Ising model on the Shastry–Sutherland lattice, with J₁, J₂, J₅, J₆ and h

The infinite Shastry–Sutherland lattice has sites (1,−2), (−2,−1), (2,1), (−1,2), repeated with periods (6,0) and (0,6), with metric R² = x² + y². Each site has a spin σ = ±1, and H = Σ J σᵢσⱼ − Σ h σᵢ, counting each pair once, with couplings labelled by symmetry class.

class | R² | example | pairs per site
1 | 8 | (4,−1) to (2,1) | 1/2
2 | 10 | (2,1) to (−1,2) | 2
5 | 34 | (1,−2) to (−4,1) | 2
6 | 36 | (−4,1) to (2,1) | 2

Bound the ground-state energy per site, E₀, for (J₁, J₂, J₅, J₆, h) = (12, −7, 5, −2, 12), (3, 2, −2, −1, 4), (3, 1, 1, 1, 13), (10, 5, −10, 4, 1), (−3, 2, 2, 3, 1), (3, 3, −1, 1, 6), (5, 3, 1, −1, 1), (4, 3, −1, 1, 7) and (4, −3, 1, 2, 6).

With spatial averages M = ⟨σ⟩ and C = ⟨σᵢσⱼ⟩, the energy per site is E = (1/2)J₁C₁ + 2J₂C₂ + 2J₅C₅ + 2J₆C₆ − hM. An inequality that holds in every state of a small cluster can be averaged over all the cluster's symmetry images. That makes it a linear constraint on these moments in any configuration, periodic or not. Below, a, b, c, … are the values on a cluster's sites, in order, and brackets give the classes of their pairs. Each step adds a constraint that the last optimum violates, and minimizes E again. The steps were picked from a wider search, with the final certificate known.

For (12, −7, 5, −2, 12), E = −12M + 6C₁ − 14C₂ + 10C₅ − 4C₆. Term by term, E ≥ −46 at the moments (M, C₁, C₂, C₅, C₆) = (1, −1, 1, −1, 1).
On the pair a (1,−2), b (−4,1) [in class 5], L₁ = ⟨(1−a)(1−b)⟩ = 1 − 2M + C₅ ≥ 0. It was −2 at the last optimum; now linear programming gives E ≥ −34 at (0, −1, 1, −1, 1).
On the triangle a (2,1), b (−1,2), c (1,4) [bc in class 1; ab, ac in 2], ⟨(b+c−a)²⟩ = 3 + 2C₁ − 4C₂ ≥ 1, as the sum is odd, so L₂ = 1 + C₁ − 2C₂ ≥ 0. It was −2; now E ≥ −22 at (0, 1, 1, −1, 1).
On (−4,1), (2,1), (1,4) [bc in 2; ac in 5; ab in 6], (a−b+c)² ≥ 1 gives L₃ = 1 − C₂ + C₅ − C₆ ≥ 0. It was −2; now E ≥ −16 at (1/2, −1, 0, 0, 1).
On (4,−1), (2,1) [in class 1], L₄ = ⟨(1−a)(1−b)⟩ = 1 − 2M + C₁ ≥ 0. It was −1, but (0, −1, 0, −1, 0) still reaches −16.
On (4,−1), (−1,2), (1,4) [bc in 1; ab, ac in 5], (a+b+c)² ≥ 1 gives L₅ = 1 + C₁ + 2C₅ ≥ 0. It was −2; now E ≥ −46/3 at (1/3, −1/3, 1/3, −1/3, 1/3).
The certificate is E + 46/3 = (16/3)L₁ + 5L₂ + 4L₃ + (2/3)L₄ + (1/3)L₅, in which no term is negative. From above, a search of periodic cells suggests σ = −1 only where y ≡ 1, 2 mod 9 (12-site cell). Per cell 4 of 6, 8 of 24, 16 of 24 and 8 of 24 pairs are antiparallel, which matches the optimum, so E₀ = −46/3.
Relative to the ordering energy (a uniformly random configuration’s energy minus this one’s), 46/3, the gap went 200%, 122%, 43%, 4.3%, 4.3%, 0, and dropping one constraint reopens it to 70% (L₁), 43% (L₂), 43% (L₃), 4.3% (L₄) or 4.3% (L₅). For general couplings the multipliers are (2J₅ + 4J₆ + h − J₁ − 2J₂)/3 on L₁, J₆ − J₂ on L₂, −2J₆ on L₃, (2J₁ + 4J₂ − 4J₅ − 8J₆ + h)/6 on L₄ and (J₁ + 2J₂ + 4J₅ + 2J₆ − h)/6 on L₅. Varying J₅ alone, the proof holds for 9/2 ≤ J₅ ≤ 6. Below 9/2 the structure is beaten by σ = +1 everywhere, with moments (1, 1, 1, 1, 1).

For (3, 2, −2, −1, 4), E = −4M + (3/2)C₁ + 4C₂ − 4C₅ − 2C₆. With L₁ to L₅, E ≥ −25/2 at (1, 1, −1, 1, 1).
On (2,1), (−1,2) [in class 2], L₆ = ⟨(1−a)(1−b)⟩ = 1 − 2M + C₂ ≥ 0. It was −2; now E ≥ −23/2 at (0, −1, −1, 1, 1).
On the sites of L₃, (b+c−a)² ≥ 1 gives L₇ = 1 + C₂ − C₅ − C₆ ≥ 0. It was −2; now E ≥ −15/2 at (0, −1, −1, 1, −1).
On the sites of L₅, (b+c−a)² ≥ 1 gives L₈ = 1 + C₁ − 2C₅ ≥ 0. It was −2; now E ≥ −11/2 at (0, −1, −1, 0, 0).
On the sites of L₂, (a+b+c)² ≥ 1 gives L₉ = 1 + C₁ + 2C₂ ≥ 0. It was −2; now E ≥ −31/6 at (1/3, −1/3, −1/3, 1/3, 1/3).
The certificate is E + 31/6 = (1/3)L₄ + (5/3)L₆ + 2L₇ + L₈ + (1/6)L₉. Take σ = −1 only where y ≡ 1, 5 mod 9 (12-site cell). Per cell 4 of 6, 16 of 24, 8 of 24 and 8 of 24 pairs are antiparallel, which matches the optimum, so E₀ = −31/6.
Relative to the ordering energy, 31/6, the gap went 142%, 123%, 45%, 6.5%, 0, and dropping one constraint reopens it to 6.5% (L₄), 65% (L₆), 65% (L₇), 26% (L₈) or 6.5% (L₉). As C₅ = 1/3 + (1/3)L₄ − (1/3)L₆ − (1/2)L₈ + (1/6)L₉, any configuration within ε of E₀ has 1/3 − (1/2)ε ≤ C₅ ≤ 1/3 + ε.

For (3, 1, 1, 1, 13), E = −13M + (3/2)C₁ + 2C₂ + 2C₅ + 2C₆. With L₁ to L₉, E ≥ −19/2 at (1, 1, 1, 1, −1).
On (−4,1), (2,1) [in class 6], L₁₀ = ⟨(1−a)(1−b)⟩ = 1 − 2M + C₆ ≥ 0. It was −2; now E ≥ −41/6 at (1/3, −1/3, −1/3, −1/3, −1/3).
On a (1,−2), b (−4,1), c (2,1), d (1,4) [ac, cd in 2; ab, bd in 5; ad, bc in 6], ⟨(a+b+c+d−1)²⟩ = 5 − 8M + 4C₂ + 4C₅ + 4C₆ ≥ 1, so L₁₁ = 1 − 2M + C₂ + C₅ + C₆ ≥ 0. It was −2/3; now E ≥ −13/2 at (1/2, 0, 0, 0, 0).
The certificate is E + 13/2 = (3/2)L₁ + (3/2)L₄ + (3/2)L₆ + (3/2)L₁₀ + (1/2)L₁₁. Take σ = −1 only where x − y ≡ 1, 11 mod 12 (8-site cell). Per cell 2 of 4, 8 of 16, 8 of 16 and 8 of 16 pairs are antiparallel, which matches the optimum, so E₀ = −13/2.
Relative to the ordering energy, 13/2, the gap went 46%, 5.1%, 0, and dropping one constraint reopens it to 15% (L₁), 23% (L₄), 15% (L₆), 46% (L₁₀) or 5.1% (L₁₁). The simpler choice of σ = +1 everywhere has moments (1, 1, 1, 1, 1), so the certificate's nonzero term is L₁₁ = 2, and it lies (1/2)·2 = 1 above the lower bound.

For (10, 5, −10, 4, 1), E = −M + 5C₁ + 10C₂ − 20C₅ + 8C₆. With L₁ to L₁₁, E ≥ −33 at (0, 1, −1, 1, −1).
On (1,−2), (−4,1), (1,4) [ab, bc in 5; ac in 6], (a−b+c)² ≥ 1 gives L₁₂ = 1 − 2C₅ + C₆ ≥ 0. It was −2; now E ≥ −61/4 at (1/4, 0, −1/2, 1/2, 0).
On a (4,−1), b (2,1), c (−1,2), d (1,4) [ab, cd in 1; bc, bd in 2; ac, ad in 5], ⟨(b+c+d−a−1)²⟩ = 5 − 4M + 4C₂ − 4C₅ ≥ 1, so L₁₃ = 1 − M + C₂ − C₅ ≥ 0. It was −1/4; now E ≥ −15 at (0, 0, −1/2, 1/2, 0).
The certificate is E + 15 = (1/2)L₇ + (3/4)L₈ + (17/4)L₉ + (17/2)L₁₂ + L₁₃. Take σ = −1 only where y ≡ 1, 4, 8, 11 mod 12 (8-site cell). Per cell 2 of 4, 12 of 16, 4 of 16 and 8 of 16 pairs are antiparallel, which matches the optimum, so E₀ = −15.
Relative to the ordering energy, 15, the gap went 120%, 1.7%, 0, and dropping one constraint reopens it to 6.7% (L₇), 4.4% (L₈), 50% (L₉), 113% (L₁₂) or 1.7% (L₁₃). For general couplings the multipliers are (2J₂ − J₁ − 2J₅ − 4J₆ − 2h)/4 on L₇, (3J₁ − 6J₂ − 2J₅ − 4J₆ + 2h)/8 on L₈, (J₁ + 6J₂ + 2J₅ + 4J₆ − 2h)/8 on L₉, (2J₂ + 4J₆ − J₁ − 2J₅ − 2h)/4 on L₁₂ and h on L₁₃. Varying h alone, the proof holds for 0 ≤ h ≤ 2.

For (−3, 2, 2, 3, 1), E = −M − (3/2)C₁ + 4C₂ + 4C₅ + 6C₆. With L₁ to L₁₃, E ≥ −29/2 at (−1, 1, −1, −1, −1).
On the sites of L₁₂, (a+b+c)² ≥ 1 gives L₁₄ = 1 + 2C₅ + C₆ ≥ 0. It was −2; now E ≥ −11 at (−1/2, 1, −1, 0, −1).
On (1,−2), (2,1), (1,4) [ab, bc in 2; ac in 6], (a+b+c)² ≥ 1 gives L₁₅ = 1 + 2C₂ + C₆ ≥ 0. It was −2; now E ≥ −15/2 at (0, 1, 0, 0, −1).
The certificate is E + 15/2 = (1/2)L₁₁ + (7/4)L₁₄ + (7/4)L₁₅ + (3/2)(1 − C₁) + 2(1 + C₆). Take σ = −1 only where x + y ≡ 1 mod 4 (8-site cell). Per cell 0 of 4, 8 of 16, 8 of 16 and 16 of 16 pairs are antiparallel, which matches the optimum, so E₀ = −15/2.
Relative to the ordering energy, 15/2, the gap went 93%, 47%, 0, and dropping one constraint reopens it to 47% (L₁₄) or 47% (L₁₅). Dropping just L₁₁ costs nothing. As C₅ = (1/2)L₁₄ − (1/2)(1 + C₆), any configuration within ε of E₀ has −(1/4)ε ≤ C₅ ≤ (2/7)ε.

For (3, 3, −1, 1, 6), E = −6M + (3/2)C₁ + 6C₂ − 2C₅ + 2C₆. With L₁ to L₁₅, E ≥ −35/6 at (1/3, −1/3, −1/3, 1/3, −1/3).
On a (−4,1), b (2,1), c (−1,2), d (1,4) [cd in 1; ac, bc, bd in 2; ad in 5; ab in 6], ⟨(a+b+c+d−1)²⟩ = 5 − 8M + 2C₁ + 6C₂ + 2C₅ + 2C₆ ≥ 1, so L₁₆ = 2 − 4M + C₁ + 3C₂ + C₅ + C₆ ≥ 0. It was −2/3; now E ≥ −51/10 at (1/5, −1/5, −2/5, 2/5, −1/5).
On a (1,−2), b (−4,1), c (2,1), d (−1,2), e (1,4), add these lines, whose means follow the arrows:
  −(a + c + d + e) → −4M
  de → C₁
  ac + bd + cd + ce → 4C₂
  −ab → −C₅
  ae → C₆
Over 2⁵ states the least sum is −3, so L₁₇ = 3 − 4M + C₁ + 4C₂ − C₅ + C₆ ≥ 0. It was −1/5; now E ≥ −29/6 at (1/3, 1/3, −1/3, 1/3, −1/3).
The certificate is E + 29/6 = (5/12)L₁₂ + (1/12)L₁₅ + (1/6)L₁₆ + (4/3)L₁₇. Take σ = −1 only where x − y ≡ 0, 1, 8 mod 9 (12-site cell). Per cell 2 of 6, 16 of 24, 8 of 24 and 16 of 24 pairs are antiparallel, which matches the optimum, so E₀ = −29/6.
Relative to the ordering energy, 29/6, the gap went 21%, 5.5%, 0, and dropping one constraint reopens it to 3.4% (L₁₂), 1.4% (L₁₅), 1.4% (L₁₆) or 5.5% (L₁₇). The simpler choice of σ = −1 only where y ≡ 1, 4, 8, 11 mod 12 (8-site cell) has moments (0, 0, −1/2, 1/2, 0), so the certificate's nonzero terms are L₁₆ = 1 and L₁₇ = 1/2, and it lies (1/6)·1 + (4/3)·(1/2) = 5/6 above the lower bound.

For (5, 3, 1, −1, 1), E = −M + (5/2)C₁ + 6C₂ + 2C₅ − 2C₆. With L₁ to L₁₇, E ≥ −15/2 at (0, 1, −1, −1, 1).
The certificate is E + 15/2 = (1/2)L₁ + (3/4)L₅ + (7/4)L₉ + (5/2)(1 + C₂) + 2(1 − C₆). Take σ = −1 only where x ≡ 0 mod 2 (4-site cell). Per cell 0 of 2, 8 of 8, 8 of 8 and 0 of 8 pairs are antiparallel, which matches the optimum, so E₀ = −15/2.
For general couplings the multipliers are h/2 on L₁, (4J₅ − h)/4 on L₅, (2J₁ − 4J₅ + h)/4 on L₉, (4J₂ + 4J₅ − 2J₁ − h)/2 on (1 + C₂) and −2J₆ on (1 − C₆). Varying h alone, the proof holds for 0 ≤ h ≤ 4.

For (4, 3, −1, 1, 7), E = −7M + 2C₁ + 6C₂ − 2C₅ + 2C₆. With L₁ to L₁₇, E ≥ −37/7 at (3/7, −1/7, −1/7, 3/7, −1/7).
On a (−1,−4), b (5,−4), c (1,−2), d (7,−2), e (−2,−1), f (4,−1), g (2,1), k (−1,2), l (5,2), m (1,4), o (7,4), p (−2,5), r (4,5), add:
  −(c + l) − 2(a + b + d + f + g + o) − 3(k + m) − 4(e + p + r) → −32M
  2(bd + fg + km) → 6C₁
  2(ae + kp + mp + or) + ce + cf + cg + ek + fl + gk + gl + gm + lr + mr → 18C₂
  em + kr − 2(ag + bg + dg + go) → −6C₅
  2(ab + do + ep + pr) + ef + fr → 10C₆
Over 2¹³ states the least sum is −20, so L₁₈ = 10 − 16M + 3C₁ + 9C₂ − 3C₅ + 5C₆ ≥ 0. It was −4/7; now E ≥ −68/13 at (4/13, −3/13, −3/13, 5/13, −3/13).
On a (1,−2), b (4,−1), c (2,1), d (−1,2), e (5,2), f (1,4), add:
  −(a + b + c + d + e + f) → −6M
  bc + df → 2C₁
  ab + ac + be + cd + ce + cf → 6C₂
  af + de → 2C₆
Over 2⁶ states the least sum is −4, so L₁₉ = 2 − 3M + C₁ + 3C₂ + C₆ ≥ 0. It was −1/13; now E ≥ −255/49 at (17/49, −1/7, −11/49, 3/7, −1/7).
On a (1,−2), b (−2,−1), c (−4,1), d (2,1), e (−1,2), f (1,4), add:
  −(a + b + d + e) → −4M
  bc → C₁
  ad + be + ce + de + df → 5C₂
  −(ac + bf + cf) → −3C₅
  af → C₆
Over 2⁶ states the least sum is −4, so L₂₀ = 4 − 4M + C₁ + 5C₂ − 3C₅ + C₆ ≥ 0. It was −4/49; now E ≥ −26/5 at (2/5, −1/5, −1/5, 2/5, 0).
The certificate is E + 26/5 = (3/10)L₈ + (4/5)L₁₃ + (3/20)L₁₈ + (6/5)L₁₉ + (1/20)L₂₀. Take σ = −1 only where 4x + 3y ≡ 1, 2, 4, 5, 13, 23 mod 30 (20-site cell). Per cell 6 of 10, 24 of 40, 12 of 40 and 20 of 40 pairs are antiparallel, which matches the optimum, so E₀ = −26/5.
Relative to the ordering energy, 26/5, the gap went 1.6%, 0.59%, 0.078%, 0, and dropping one constraint reopens it to 0.33% (L₈), 1.6% (L₁₈), 0.59% (L₁₉) or 0.078% (L₂₀). Dropping just L₁₃ costs nothing. As C₂ = −1/5 − (1/5)L₈ − (1/5)L₁₃ − (1/10)L₁₈ + (1/5)L₁₉ + (3/10)L₂₀, any configuration within ε of E₀ has −1/5 − (2/3)ε ≤ C₂ ≤ −1/5 + 6ε.

For (4, −3, 1, 2, 6), E = −6M + 2C₁ − 6C₂ + 2C₅ + 4C₆. With L₁ to L₂₀, E ≥ −8 at (1/3, 1, 1, −1/3, −1/3).
On the sites of L₁₅, (a−b+c)² ≥ 1 gives L₂₁ = 1 − 2C₂ + C₆ ≥ 0. It was −4/3; now E ≥ −20/3 at (1/3, −1/3, 1/3, −1/3, −1/3).
On a (1,−2), b (−2,−1), c (−4,1), d (1,4) [bc in 1; ab in 2; ac, bd, cd in 5; ad in 6], ⟨(a+b+c+d−1)²⟩ = 5 − 8M + 2C₁ + 2C₂ + 6C₅ + 2C₆ ≥ 1, so L₂₂ = 2 − 4M + C₁ + C₂ + 3C₅ + C₆ ≥ 0. It was −2/3; now E ≥ −44/7 at (3/7, −1/7, 3/7, −1/7, −1/7).
On a (2,−5), b (−1,−4), c (5,−4), d (1,−2), e (7,−2), f (−2,−1), g (4,−1), k (2,1), l (8,1), m (−1,2), o (5,2), p (1,4), r (7,4), s (4,5), add:
  −(a + b + d + f + l + o + r + s) − 3(c + e + m + p) → −20M
  2(ce + mp) + bd + or → 6C₁
  −(ab + ad + bf + cg + df + dg + dk + eg + go + km + ko + kp + lo + lr + os + rs) → −16C₂
  ae + ck + cl + ek + fp + gm + gp + ms → 8C₅
  ak + bc + bm + co + de + dp + er + fg + gs + kl + mo + pr → 12C₆
  af + ls − 2do → 0, in a further class 4, with R² = 32
Over 2¹⁴ states the least sum is −18, so L₂₃ = 9 − 10M + 3C₁ − 8C₂ + 4C₅ + 6C₆ ≥ 0. It was −4/7; now E ≥ −6 at (1/2, 0, 1/2, 0, 0).
The certificate is E + 6 = (1/2)L₄ + L₂₁ + (1/2)L₂₃. Take σ = −1 only where 3x + y ≡ 1, 11 mod 12 (8-site cell). Per cell 4 of 4, 8 of 16, 8 of 16 and 16 of 16 pairs are antiparallel, and the moments are (0, −1, 0, 0, −1), so E₀ = −6.
Relative to the ordering energy, 6, the gap went 33%, 11%, 4.8%, 0, and dropping one constraint reopens it to 13% (L₂₁) or 4.8% (L₂₃). Dropping just L₄ costs nothing. The simpler choice of σ = +1 everywhere has moments (1, 1, 1, 1, 1), so the certificate's nonzero term is L₂₃ = 4, and it lies (1/2)·4 = 2 above the lower bound.

The searches whose results were kept took 2 s.